Local energies for the spin-1/2 XXZ model on a graph of six sites and eleven bonds

The bonds ⟨ij⟩ are 1–2, 1–3, 1–4, 2–3, 2–4, 2–5, 3–5, 3–6, 4–5, 4–6, 5–6. H = Σ J [Δ SᵢᶻSⱼᶻ − SᵢˣSⱼˣ − SᵢʸSⱼʸ], in the sector whose total Sᶻ is N below its maximum. Enclose the lowest eigenvalue E₀ for
  (a) N = 2; J = 4; Δ = 1
  (b) N = 2; J = 4; Δ = 2

Bounds are rounded outwards (lower ones down, upper ones up). Percentages come from the rounded numbers as printed.

(a) No off-diagonal element is positive, so by Perron–Frobenius some ground state is nonnegative and has every symmetry. Up to the site permutations (3 4) and (1 6)(2 5), the amplitudes (with their weights) are ψ₁ on ↓↓↑↑↑↑ (2), ψ₂ on ↓↑↓↑↑↑ (4), ψ₃ on ↓↑↑↑↓↑ (2), ψ₄ on ↓↑↑↑↑↓ (1), ψ₅ on ↑↓↓↑↑↑ (4), ψ₆ on ↑↓↑↑↓↑ (1), ψ₇ on ↑↑↓↓↑↑ (1). The weight w counts the configurations that share an amplitude. H is symmetric for the squared norm Σ wψ², and ⟨H⟩ = Σ wψ(Hψ)/Σ wψ². On the amplitudes, H acts as
  (Hψ)₁ = ψ₁ − 4ψ₂ − 2ψ₃ − 4ψ₅
  (Hψ)₂ = −2ψ₁ + ψ₂ − 2ψ₃ − 2ψ₄ − 2ψ₅ − 2ψ₇
  (Hψ)₃ = −2ψ₁ − 4ψ₂ − 3ψ₃ − 2ψ₄ − 4ψ₅ − 2ψ₆
  (Hψ)₄ = −8ψ₂ − 4ψ₃ − ψ₄
  (Hψ)₅ = −2ψ₁ − 2ψ₂ − 2ψ₃ − 3ψ₅ − 2ψ₆ − 2ψ₇
  (Hψ)₆ = −4ψ₃ − 8ψ₅ − ψ₆
  (Hψ)₇ = −8ψ₂ − 8ψ₅ − 5ψ₇
The row sums are −9, −9, −17, −13, −13, −13, −21, so E₀ ≥ −21 (Gershgorin).

For any positive ψ, the lowest level is a weighted average of the entry-by-entry ratios Hψ/ψ, as the overlap of ψ with that nonnegative ground state shows. So the least ratio is a lower bound (Barta), while ⟨H⟩ is an upper bound. ψ = (3, 3, 5, 4, 4, 4, 6) gives Hψ = (−35, −41, −65, −48, −54, −56, −86), with ratios of about −11.67, −13.67, −13, −12, −13.5, −14, −14.33. The least gives E₀ ≥ −43/3 ≥ −14.3334, and ⟨H⟩ = (−210 − 492 − 650 − 192 − 864 − 224 − 516)/(18 + 36 + 50 + 16 + 64 + 16 + 36) = −787/59 ≤ −13.3389.

ψ = (8, 9, 14, 11, 12, 12, 20) gives Hψ = (−104, −121, −188, −139, −162, −164, −268), with ratios of about −13, −13.44, −13.43, −12.64, −13.5, −13.67, −13.4. The least gives E₀ ≥ −41/3 ≥ −13.6667, and ⟨H⟩ = (−1664 − 4356 − 5264 − 1529 − 7776 − 1968 − 5360)/(128 + 324 + 392 + 121 + 576 + 144 + 400) ≤ −13.3894.

ψ = (34, 39, 61, 45, 53, 54, 88) gives Hψ = (−456, −523, −817, −601, −711, −722, −1176), with ratios of about −13.41, −13.41, −13.39, −13.36, −13.42, −13.37, −13.36. The least gives E₀ ≥ −711/53 ≥ −13.4151, and ⟨H⟩ = (−31008 − 81588 − 99674 − 27045 − 150732 − 38988 − 103488)/(2312 + 6084 + 7442 + 2025 + 11236 + 2916 + 7744) ≤ −13.3937.

Hence −13.4151 ≤ E₀ ≤ −13.3937, a gap of 0.25% of the trial energy's depth below the best unsymmetrized configuration (at −5). Numerically (uncertified) E₀ ≈ −13.3938, so the lower bound has over 99% of the slack.

(b) Now
  (Hψ)₁ = 2ψ₁ − 4ψ₂ − 2ψ₃ − 4ψ₅
  (Hψ)₂ = −2ψ₁ + 2ψ₂ − 2ψ₃ − 2ψ₄ − 2ψ₅ − 2ψ₇
  (Hψ)₃ = −2ψ₁ − 4ψ₂ − 6ψ₃ − 2ψ₄ − 4ψ₅ − 2ψ₆
  (Hψ)₄ = −8ψ₂ − 4ψ₃ − 2ψ₄
  (Hψ)₅ = −2ψ₁ − 2ψ₂ − 2ψ₃ − 4ψ₅ − 2ψ₆ − 2ψ₇
  (Hψ)₆ = −4ψ₃ − 8ψ₅ − 2ψ₆
  (Hψ)₇ = −8ψ₂ − 8ψ₅ − 10ψ₇
The row sums are −8, −8, −20, −14, −14, −14, −26, so E₀ ≥ −26.

ψ = (2, 2, 4, 3, 3, 3, 6) gives Hψ = (−24, −32, −60, −38, −46, −46, −100), with ratios of about −12, −16, −15, −12.67, −15.33, −15.33, −16.67. The least gives E₀ ≥ −50/3 ≥ −16.6667, and ⟨H⟩ = (−96 − 256 − 480 − 114 − 552 − 138 − 600)/(8 + 16 + 32 + 9 + 36 + 9 + 36) = −1118/73 ≤ −15.3150.

ψ = (3, 4, 6, 4, 5, 5, 12) gives Hψ = (−42, −52, −96, −64, −80, −74, −192), with ratios −14, −13, −16, −16, −16, −14.8, −16. The least gives E₀ ≥ −16, and ⟨H⟩ = (−252 − 832 − 1152 − 256 − 1600 − 370 − 2304)/(18 + 64 + 72 + 16 + 100 + 25 + 144) = −6766/439 ≤ −15.4123.

ψ = (18, 23, 40, 26, 34, 32, 83) gives Hψ = (−272, −356, −620, −396, −528, −496, −1286), with ratios of about −15.11, −15.48, −15.5, −15.23, −15.53, −15.5, −15.49. The least gives E₀ ≥ −264/17 ≥ −15.5295, and ⟨H⟩ = (−9792 − 32752 − 49600 − 10296 − 71808 − 15872 − 106738)/(648 + 2116 + 3200 + 676 + 4624 + 1024 + 6889) ≤ −15.4798.

Hence −15.5295 ≤ E₀ ≤ −15.4798, a gap of 0.91% of the trial energy's depth below the best unsymmetrized configuration (at −10). Numerically E₀ ≈ −15.4804, so the lower bound has 99% of the slack.